Bottom of the lowest band, from local energies, in a body-centred tetragonal lattice with space group I4cm

A particle in the infinite continuum has H = −∇² + V, where

V = 0.4 C₁ − 0.3 C₂
C₁ = sin 2z
C₂ = sin 2x sin y cos z − sin x sin 2y cos z

The coordinates are the phases bᵢ·r of the conventional cell's reciprocal basis, so ∇² = ∂x² + ∂y² + 0.75∂z², with energies in units of ħ²b₁²/2m. Reciprocal vectors G = (h, j, l) have integer entries with h + j + l even, and |G|² = h² + j² + 0.75l². Bound the least energy E₀, which is measured from V's mean.

Bounds are rounded outwards (lower ones down, upper ones up). Percentages come from the printed numbers.

Term by term V ≥ −(0.4×1 + 0.3×2) = −1, and subdividing the cell proves V ≥ v = −0.755. To improve on E₀ ≥ −0.755, write H = (∇ + ∇S)†·(∇ + ∇S) + ε, with S real and periodic. Here ε = V + ∇²S − |∇S|² is the local energy of exp(−S). The first term is nonnegative and annihilates exp(−S), so min ε ≤ E₀ ≤ max ε (Barta).

Build S from C₁ and C₂. Each symmetrized wave C below has −∇²C = tC, so its coefficient in ∇Cᵢ·∇Cⱼ is that in CᵢCⱼ times (tᵢ + tⱼ − t)/2.

wave | t | size at most
C₁ | 3 | 1
C₂ | 5.75 | 2
C₃ = cos x cos y | 2 | 1
C₄ = cos 2z | 3 | 1
C₅ = cos 2x + cos 2y | 4 | 2
C₆ = cos x cos y cos 2z | 5 | 1
C₇ = sin 2x sin y sin z − sin x sin 2y sin z | 5.75 | 2
C₈ = cos 2x cos 2z + cos 2y cos 2z | 7 | 2
C₉ = cos 3x cos y + cos x cos 3y | 10 | 2
C₁₀ = sin 2x sin y sin 3z − sin x sin 2y sin 3z | 11.75 | 2
C₁₁ = cos 4z | 12 | 1
C₁₂ = cos 3x cos y cos 2z + cos x cos 3y cos 2z | 13 | 2
C₁₃ = cos 4x + cos 4y | 16 | 2
C₁₄ = cos 3x cos 3y | 18 | 1
C₁₅ = cos 4x cos 2z + cos 4y cos 2z | 19 | 2
C₁₆ = cos 4x cos 2y + cos 2x cos 4y | 20 | 2
C₁₇ = cos 3x cos 3y cos 2z | 21 | 1
C₁₈ = cos 4x cos 2y cos 2z + cos 2x cos 4y cos 2z | 23 | 2

C₁² = 1/2 − (1/2) C₁₁, so |∇C₁|² = 3/2 + (3/2) C₁₁
C₁C₂ = (1/2) C₇ + (1/2) C₁₀, so ∇C₁·∇C₂ = (3/4) C₇ − (3/4) C₁₀
C₂² = 1/4 − (1/4) C₃ + (1/4) C₄ − (1/8) C₅ − (1/4) C₆ − (1/8) C₈ + (1/4) C₉ + (1/4) C₁₂ − (1/8) C₁₃ − (1/4) C₁₄ − (1/8) C₁₅ + (1/8) C₁₆ − (1/4) C₁₇ + (1/8) C₁₈, so |∇C₂|² = 23/16 − (19/16) C₃ + (17/16) C₄ − (15/32) C₅ − (13/16) C₆ − (9/32) C₈ + (3/16) C₉ − (3/16) C₁₂ + (9/32) C₁₃ + (13/16) C₁₄ + (15/32) C₁₅ − (17/32) C₁₆ + (19/16) C₁₇ − (23/32) C₁₈

For S = s₁C₁ + s₂C₂, ε has mean −1.5 s₁² − 1.4375 s₂², and its terms include C₁ times 0.4 − 3 s₁ and C₂ times −0.3 − 5.75 s₂.

The coefficients 2/15 and −6/115 would make ∇²S cancel V. Tuned for a term-by-term estimate, S = 0.13 C₁ − 0.052 C₂ gives
ε = −0.029237 + 0.01 C₁ − 0.001 C₂ + 0.003211 C₃ − 0.002873 C₄ + 0.0012675 C₅ + 0.002197 C₆ + 0.01014 C₇ + 0.0007605 C₈ − 0.000507 C₉ − 0.01014 C₁₀ − 0.02535 C₁₁ + 0.000507 C₁₂ − 0.0007605 C₁₃ − 0.002197 C₁₄ − 0.0012675 C₁₅ + 0.0014365 C₁₆ − 0.003211 C₁₇ + 0.0019435 C₁₈.
The waves add up to at most 0.10850 in size, so E₀ ≥ −0.1378.

Tuned for the true minimum, S = 0.12 C₁ − 0.054 C₂ gives
ε = −0.02579175 + 0.04 C₁ + 0.0105 C₂ + 0.00346275 C₃ − 0.00309825 C₄ + 0.001366875 C₅ + 0.00236925 C₆ + 0.00972 C₇ + 0.000820125 C₈ − 0.00054675 C₉ − 0.00972 C₁₀ − 0.0216 C₁₁ + 0.00054675 C₁₂ − 0.000820125 C₁₃ − 0.00236925 C₁₄ − 0.001366875 C₁₅ + 0.001549125 C₁₆ − 0.00346275 C₁₇ + 0.002095875 C₁₈.
Subdivision proves −0.0824 ≤ ε ≤ 0.050 everywhere.

Since min ε is concave in S, it can be maximized numerically, and then proved by subdivision. The listed waves join S in order of their terms' sizes in the last ε above. The shortfall is measured from the upper end of −0.0303877 ≤ E₀ ≤ −0.0303876, which Ritz's method and a Schur complement give in 559 fully symmetric functions (the ground state is positive, so it has that symmetry).

waves in S | rounded coefficients of C₁, C₂ | E₀ ≥ | relative shortfall | time
C₁ and C₂ | 0.12, −0.054 | −0.0822 | 171% | 91 ms
+ C₇, C₁₁ | 0.13, −0.051 | −0.0481 | 58% | 0.2 s
+ C₃, C₁₀, C₁₈ | 0.13, −0.052 | −0.0407 | 34% | 1.4 s
+ C₄, C₅, C₁₅, C₁₆, C₁₇ | 0.13, −0.052 | −0.0354 | 16% | 7.6 s
+ C₆, C₈, C₉, C₁₂, C₁₃, C₁₄ | 0.13, −0.052 | −0.0325 | 7.0% | 0.8 s
+ 18 more from the previous row's ε | 0.13, −0.052 | −0.03096 | 1.9% | 1.4 s

Second-order perturbation theory gives −0.4²×(1/2)/3 − 0.3²×(1/4)/5.75 ≈ −0.03058, which is provably too low, by about 0.63% of |E₀|.

Scale V by λ, and compare the first row's bound and relative shortfall with those of the Schur complement on the 9 functions of least t, which lowers λV among the rest to a floor proved afresh for each λ. Barta's bounds use the unrounded coefficients.

λ | E₀ at most | floor of λV | rounded coefficients in S | Barta | Schur
0.25 | −0.0019104703 | −0.189 | 0.033, −0.013 | −0.00558 (192%) | −0.0019104738 (0.00018%)
1 | −0.0303876 | −0.755 | 0.12, −0.054 | −0.0822 (171%) | −0.0303911 (0.012%)
4 | −0.4491 | −3.02 | 0.33, −0.21 | −0.891 (98%) | −0.4522 (0.69%)
16 | −4.66 | −12.1 | 0.70, −0.60 | −6.47 (39%) | −7.16 (54%)

Barta's bound is the higher only at λ = 16.